Bounds from concavity in the Hubbard model on the dimerized chain at n = 2/3

Spin-½ electrons move on an infinite one-dimensional lattice with sites A and B in each cell. Each cell's bonds, with the far end's cell offset in brackets, are of two types:
  α (strong): A–B, with t = 1
  β (weak): B–A(1), with t = 0.8
Each site has two bonds.

  H = −Σ_bonds t T_ij + Σ_sites U d_i,

with T_ij = Σ_σ (c†_iσ c_jσ + h.c.), n_i = n_i↑ + n_i↓ and d_i = n_i↑ n_i↓. Here U = 6. There are n = 2/3 electrons per site, or 4/3 per cell, and e is the ground-state energy per site. What do energy bounds at other values of U prove about w = ⟨∂H/∂U⟩ per site, in any ground state at U = 6?

Bounds on e and w are rounded outwards (lower ones down, upper ones up). Gaps come from the printed numbers.

Here w = ⟨d_i⟩, averaged over equivalent terms. The ground state at U = 6 is a trial state at any other U, so e(U) ≤ e(6) + (U − 6)w. A lower bound at a larger U therefore limits w from below, and one at a smaller U from above.

Lower bounds come from Anderson's argument. In a symmetry-averaged state equivalent terms have equal means, so one cell of H − μ Σ n_i has the same mean as any cluster operator h with the same total coefficient for each type of term. That mean is at least the lowest level of h over all particle numbers. All sites are equivalent. The coefficients are optimized on the sites A0 B0 A1 B1, and then on A0 B0 A1 B1 A2 B2 A3 B3, there with T_ij and S_i·S_j allowed on further pairs (S_i the spin at i), in 7 s a point. Sites are named by position, so B1 is site B of cell 1. Upper bounds are from matrix-product states of bond dimension up to 56. The gap between the two is given relative to the energy that the upper bound gains over uncorrelated sites, filled at random so as to minimize just the on-site terms. These have energy 0.

At U = 6, with sites numbered from 1 as listed, the coefficients on four sites, at μ = 0.18, round to
  h = −(T_12 + T_34)/2 − 0.8 T_23 + 2.75(d_1 + d_4)/2 + 9.25(d_2 + d_3)/2 − 0.04(n_1 + n_4)/2 − 0.32(n_2 + n_3)/2.
With 0, 1, 2, … electrons the lowest levels are about 0.00, −1.18, −1.708, −1.710, −1.35, 0.12, 1.69, 5.95, 11.28. The proved minimum gives e ≥ [−1.7098 + 0.18 × 4/3]/2 = −0.7349. A separate certificate, not shown, has less rounded coefficients, and its own minimum over all particle numbers gives −0.7346.

At U = 12, the coefficients on four sites, at μ = 0.47, round to
  h = −(T_12 + T_34)/2 − 0.8 T_23 + 6.06(d_1 + d_4)/2 + 17.94(d_2 + d_3)/2 − 0.17(n_1 + n_4)/2 − 0.77(n_2 + n_3)/2.
The levels are about 0.00, −1.38, −1.923, −1.923, −1.46, 1.55, 4.58, 12.70, 22.12. The proved minimum gives e ≥ [−1.9235 + 0.47 × 4/3]/2 ≥ −0.6485.

The table's other lower bounds, including all those on 8 sites, come from separate certificates that are not shown. Unless stated otherwise, what follows uses the better lower bound in each row.
U | lower bound, 4 sites | lower bound, 8 sites | upper bound | gap
0 | −1.0620 | −1.0149 | – | –
1.5 | −0.9283 | −0.8783 | – | –
3 | −0.8386 | −0.7879 | −0.7679 | 2.6%
4.5 | −0.7774 | −0.7280 | – | –
6 | −0.7346 | −0.6872 | −0.6687 | 2.8%
9 | −0.6805 | −0.6370 | – | –
12 | −0.6485 | −0.6081 | −0.5922 | 2.7%
18 | −0.6129 | −0.5767 | – | –
24 | −0.5938 | −0.5601 | – | –

The chords from U = 6 are:
  to 0: w ≤ (−0.6687 + 1.0149)/6 ≤ 0.058
  to 1.5: w ≤ (−0.6687 + 0.8783)/4.5 ≤ 0.047
  to 3: w ≤ (−0.6687 + 0.7879)/3 ≤ 0.040
  to 4.5: w ≤ (−0.6687 + 0.7280)/1.5 ≤ 0.040
  to 9: w ≥ (−0.6370 + 0.6687)/3 ≥ 0.010
  to 12: w ≥ (−0.6081 + 0.6687)/6 ≥ 0.010
  to 18: w ≥ (−0.5767 + 0.6687)/12 ≥ 0.007
  to 24: w ≥ (−0.5601 + 0.6687)/18 ≥ 0.006
So 0.010 ≤ w ≤ 0.040, from U = 9 and 4.5. The trial state has 0.022 (uncertified). With four sites the range is 0.004 to 0.057.

At U = 3 the best chords go to 6 and 1.5: w ≥ (−0.6872 + 0.7679)/3 ≥ 0.026 and w ≤ (−0.7679 + 0.8783)/1.5 ≤ 0.074, against 0.048 in the trial state.
At U = 12 the best chords go to 24 and 9: w ≥ (−0.5601 + 0.5922)/12 ≥ 0.002 and w ≤ (−0.5922 + 0.6370)/3 ≤ 0.015, against 0.007 in the trial state.
Thus w falls by at least 0.011 from U = 3 to 12. Concavity also fills in the table: e(7.5) is at least the average of −0.6872 and −0.6370, so at least −0.6621, and at most −0.6687 + 1.5 × (0.040) ≤ −0.6087.